A stack of six layers of electrons

Fermions with the Coulomb interaction fill parallel planes, each with density 1/(πr_s²) and a neutralizing background in that plane, with no tunnelling. In Hartree units, we bound the ground-state energy per particle, ε, for d = 0.8, 2 and 4.

Layer | Height z | Charge | r_s | Flavours | Principal masses
1 | 0 | −1 | 3 | 4 | 2
2 | d | −1 | 1.5 | 4 | 1
3 | 2d | −1 | 3 | 6 | 1
4 | 3d | −1 | 3 | 6 | 1, 9
5 | 4d | −1 | 2 | 2 | 1, 2
6 | 6d | −1 | 4 | 2 | 0.5, 4.5

Bounds on ε are rounded outwards (lower ones down, upper ones up). Gaps and the trial's gain come from the printed numbers.

A layer with ν flavours has kinetic energy at least t = 1/(ν m r_s²), and its Fermi sea has the exchange energy −8/(3π√ν r_s), with m the masses' geometric mean and exchange reduced by the ellipse. From above, each layer is independently a sea, a polarized sea or a crystal (a polarized determinant of Gaussians on a triangular lattice). Let x be its share of the particles.

Layer | Share x | t | Exchange | Best state | Kinetic | Potential
1 | 16/157 | 0.0139 | −0.141 | crystal | 0.0704 | −0.3061
2 | 64/157 | 0.1111 | −0.283 | sea | 0.1111 | −0.2829
3 | 16/157 | 0.0185 | −0.116 | polarized | 0.1111 | −0.2829
4 | 16/157 | 0.00617 | −0.107 | crystal | 0.0777 | −0.3056
5 | 36/157 | 0.0884 | −0.298 | polarized | 0.1768 | −0.4212
6 | 9/157 | 0.0208 | −0.139 | polarized | 0.0417 | −0.1972
So Σxt = 0.0707 and ε ≤ −0.199.

From below (Onsager, Lieb–Narnhofer), smear each charge of layer i, and its background, over a ball of radius Rᵢ, and let zᵢⱼ be the layers' distances. By Newton's theorem that can only lower repulsion. The smeared energy is positive, once the self-energies 3x/(5R) are added. A sheet's potential is −2πn|z|, so unsmearing the backgrounds costs xᵢ⟨|zᵢⱼ + h − h′| − zᵢⱼ⟩/r_s,j² for each ordered pair of layers, h and h′ being heights in their balls. Within a layer that's 18xR/(35r_s²). For hollow shells 3/5 and 18/35 become 1/2 and 2/3.

d = 0.8 | 1 | 2 | 3 | 4 | 5 | 6
R | 1.57 | 1.37 | 1.42 | 1.56 | 1.7 | 2.35
R/r_s | 0.52 | 0.91 | 0.47 | 0.52 | 0.85 | 0.59
self-energy | 0.0389 | 0.1785 | 0.0431 | 0.0392 | 0.0809 | 0.0146
own background | 0.0091 | 0.1277 | 0.0083 | 0.0091 | 0.0501 | 0.0043
The overlap 1–2 (1.57 + 1.37 > 0.8) costs 0.0186, 2–3 (1.37 + 1.42 > 0.8) costs 0.0160, 4–5 (1.56 + 1.7 > 0.8) costs 0.0135, 3–4 (1.42 + 1.56 > 0.8) costs 0.0048 and 5–6 (1.7 + 2.35 > 1.6) costs 0.0037. The remaining overlaps 1–3, 1–4, 1–5, 2–4, 2–5, 3–5, 3–6 and 4–6 together cost 0.0051. So ε ≥ 0.0707 − 0.3952 − 0.2086 − 0.0617, which certifies −0.595.

d = 2 | 1 | 2 | 3 | 4 | 5 | 6
R | 2.25 | 1.54 | 2.14 | 2.23 | 2.01 | 3.78
R/r_s | 0.75 | 1.0 | 0.71 | 0.74 | 1.0 | 0.95
self-energy | 0.0272 | 0.1588 | 0.0286 | 0.0274 | 0.0684 | 0.0091
own background | 0.0131 | 0.1435 | 0.0125 | 0.0130 | 0.0593 | 0.0070
The overlap 1–2 (2.25 + 1.54 > 2) costs 0.0036, 4–5 (2.23 + 2.01 > 2) costs 0.0036, 2–3 (1.54 + 2.14 > 2) costs 0.0030, 3–4 (2.14 + 2.23 > 2) costs 0.0019 and 5–6 (2.01 + 3.78 > 4) costs 0.0003. The remaining overlaps 1–3, 3–5 and 4–6 together cost less than 0.0001. So ε ≥ 0.0707 − 0.3195 − 0.2484 − 0.0125, which certifies −0.510.

d = 4 | 1 | 2 | 3 | 4 | 5 | 6
R | 3.18 | 1.62 | 3.07 | 3.03 | 2.15 | 4.32
R/r_s | 1.1 | 1.1 | 1.0 | 1.0 | 1.1 | 1.1
self-energy | 0.0192 | 0.1510 | 0.0199 | 0.0202 | 0.0640 | 0.0080
own background | 0.0185 | 0.1509 | 0.0179 | 0.0176 | 0.0634 | 0.0080
The overlap 3–4 (3.07 + 3.03 > 4) costs 0.0003. The remaining overlaps 1–2, 2–3 and 4–5 together cost 0.0001. So ε ≥ 0.0707 − 0.2823 − 0.2763 − 0.0004, which certifies −0.489.

ε ≥ | d = 0.8 | d = 2 | d = 4
equal shells | −0.633 (R = 1.21) | −0.549 (R = 1.49) | −0.537 (R = 1.65)
unequal shells | −0.625 | −0.533 | −0.511
unequal balls | −0.595 | −0.510 | −0.489
best gap/0.270, the trial's gain over Σxt | 147% | 115% | 107%